The lowest band of an electron near a hard edge in a reversing magnetic field

H = −∂²/∂x² + (−i∂/∂y − A(x))² + V(x) acts in the continuum half-plane, with ψ = 0 at x = 0. The field B = A′ is −1 for 0 < x < 1.5 and 1 for x > 1.5, and A(0) = 0. V is 0.5 for 0 < x < 1.5, and otherwise 0. Enclose E, the bottom of the spectrum.

Bounds are rounded outwards (lower ones down, upper ones up), and the least values of G and the parabolas' minima are rounded down. Gaps come from the printed numbers.

Here A = −x and x − 3 in turn. For ψ = e^(iky)f(x), the potential for f is (A − k)² + V, with lowest level E(k). The commutator of the two velocities gives H ≥ B + V ≥ −0.5. Keeping some kinetic energy, H ≥ −0.5775∂²/∂x² + 0.65B + V, a potential with steps −0.15 and 0.65 whose spectrum starts above 0.627.

From above, take f = 4x − x² on 0 < x < 4, and 0 elsewhere.
x | ∫f² | ∫f′² | ∫Af² | ∫A²f²
0 to 1.5 | 1503/160 | 21/2 | −6399/640 | 51759/4480
1.5 to 4 | 2375/96 | 65/6 | −6125/384 | 47125/2688
The best k is ⟨A⟩ ≈ −0.7602, with energy 0.6250 + 0.8521 − 0.5779 + 0.1376 (the last from V), so E ≤ 1.037.

At k = −0.6, for any continuous F, expanding ∫(f′ + Ff)² ≥ 0 bounds E(k) by the least of G = F′ − F² + (A + 0.6)² + V.
x | F | G | least
0 to 0.25 | −2 + 3.88x | 0.74 + 14.32x − 14.0544x² | 0.740
0.25 to 0.5 | −1.32 + 1.16x | 0.2776 + 1.8624x − 0.3456x² | 0.721
0.5 to 0.75 | −1.12 + 0.76x | 0.3656 + 0.5024x + 0.4224x² | 0.722
0.75 to 1 | −0.94 + 0.52x | 0.4964 − 0.2224x + 0.7296x² | 0.740
1 to 1.25 | −0.66 + 0.24x | 0.6644 − 0.8832x + 0.9424x² | 0.723
1.25 to 1.5 | −0.26 − 0.08x | 0.7124 − 1.2416x + 0.9936x² | 0.712
1.5 to 1.75 | −0.98 + 0.4x | 5.1996 − 4.016x + 0.84x² | 0.744
1.75 to 2 | −1.33 + 0.6x | 4.5911 − 3.204x + 0.64x² | 0.743
2 to 2.25 | −1.57 + 0.72x | 4.0151 − 2.5392x + 0.4816x² | 0.740
2.25 to 2.5 | −1.66 + 0.76x | 3.7644 − 2.2768x + 0.4224x² | 0.712
2.5 to 2.75 | −1.76 + 0.8x | 3.4624 − 1.984x + 0.36x² | 0.728
2.75 to 3 | −1.76 + 0.8x | 3.4624 − 1.984x + 0.36x² | 0.728
3 to 3.25 | −1.64 + 0.76x | 3.8304 − 2.3072x + 0.4224x² | 0.710
3.25 to 3.5 | −1.38 + 0.68x | 4.5356 − 2.9232x + 0.5376x² | 0.713
above 3.5 | −2.5 + x | 0.51 + 0.2x | 1.210
So E(−0.6) ≥ 0.710, against an uncertified estimate of 0.916.

Outside −4 ≤ k ≤ 2.5, |A − k| ≥ 2.5 for 0 ≤ x ≤ 1.5. Any zero of A − k then has 2.5 magnetic lengths of uniform field on each side. Cut out with Neumann ends, that oscillator starts above 0.98|B|, and the potential is higher everywhere else, so E(k) ≥ 0.98. In between, E(k) − k² is a minimum of functions linear in k, so it's concave and lies above its chords. Fine step potentials bound E(k) at each node:
k | E(k) ≥ | parabola below E back to the last node (rounded) | its minimum
−4 | 9.737 | – | –
−1 | 0.979 | k² + 2.0807k + 2.0597 | 0.977 at −1.04
−0.7 | 0.918 | k² + 1.4967k + 1.4757 | 0.915 at −0.75
−0.6 | 0.915 | k² + 1.2700k + 1.3170 | 0.913 at −0.64
−0.5 | 0.919 | k² + 1.1400k + 1.2390 | 0.914 at −0.57
−0.3 | 0.938 | k² + 0.8950k + 1.1165 | 0.916 at −0.45
0 | 0.970 | k² + 0.4067k + 0.9700 | 0.928 at −0.20
0.3 | 0.989 | k² − 0.2367k + 0.9700 | 0.955 at 0.12
0.6 | 0.997 | k² − 0.8733k + 1.1610 | 0.970 at 0.44
0.9 | 0.999 | k² − 1.4933k + 1.5330 | 0.975 at 0.75
1.2 | 0.999 | k² − 2.1000k + 2.0790 | 0.976 at 1.05
1.5 | 0.999 | k² − 2.7000k + 2.7990 | 0.976 at 1.35
1.8 | 0.999 | k² − 3.3000k + 3.6990 | 0.976 at 1.65
2.2 | 0.999 | k² − 4.0000k + 4.9590 | 0.959 at 2.00
2.5 | 0.999 | k² − 4.7000k + 6.4990 | 0.976 at 2.35
The weakest stretch, −0.7 to −0.6, gives E ≥ 0.913.

Finite elements at k = −0.617 give E ≤ 0.91592. Adding nodes where the bound is weakest, with each E(k) bounded to five places:
nodes | weakest k | lower | gap/max abs(B) | seconds
2 | −0.08 | −5.7 | 6.6 | 0.4
4 | −0.90 | 0.15 | 0.77 | 0.7
7 | −0.50 | 0.72 | 0.20 | 1
11 | 0.28 | 0.893 | 0.023 | 2
16 | −0.57 | 0.91499 | 9.3e-4 | 2
18 | −0.61 | 0.91579 | 1.3e-4 | 3
With 18 nodes, the parabolas stay above the unrounded upper bound outside [−1, −0.6], so any minimizing k lies there.

At k = −0.617, ⟨x⟩ ≈ 2.25, ⟨(A − k)²⟩ ≈ 0.353 and E″ ≈ 0.64, and the regions hold 0.16475 and 0.83525 of the state (uncertified). The band dips at least 0.084 below the bulk Landau level 1.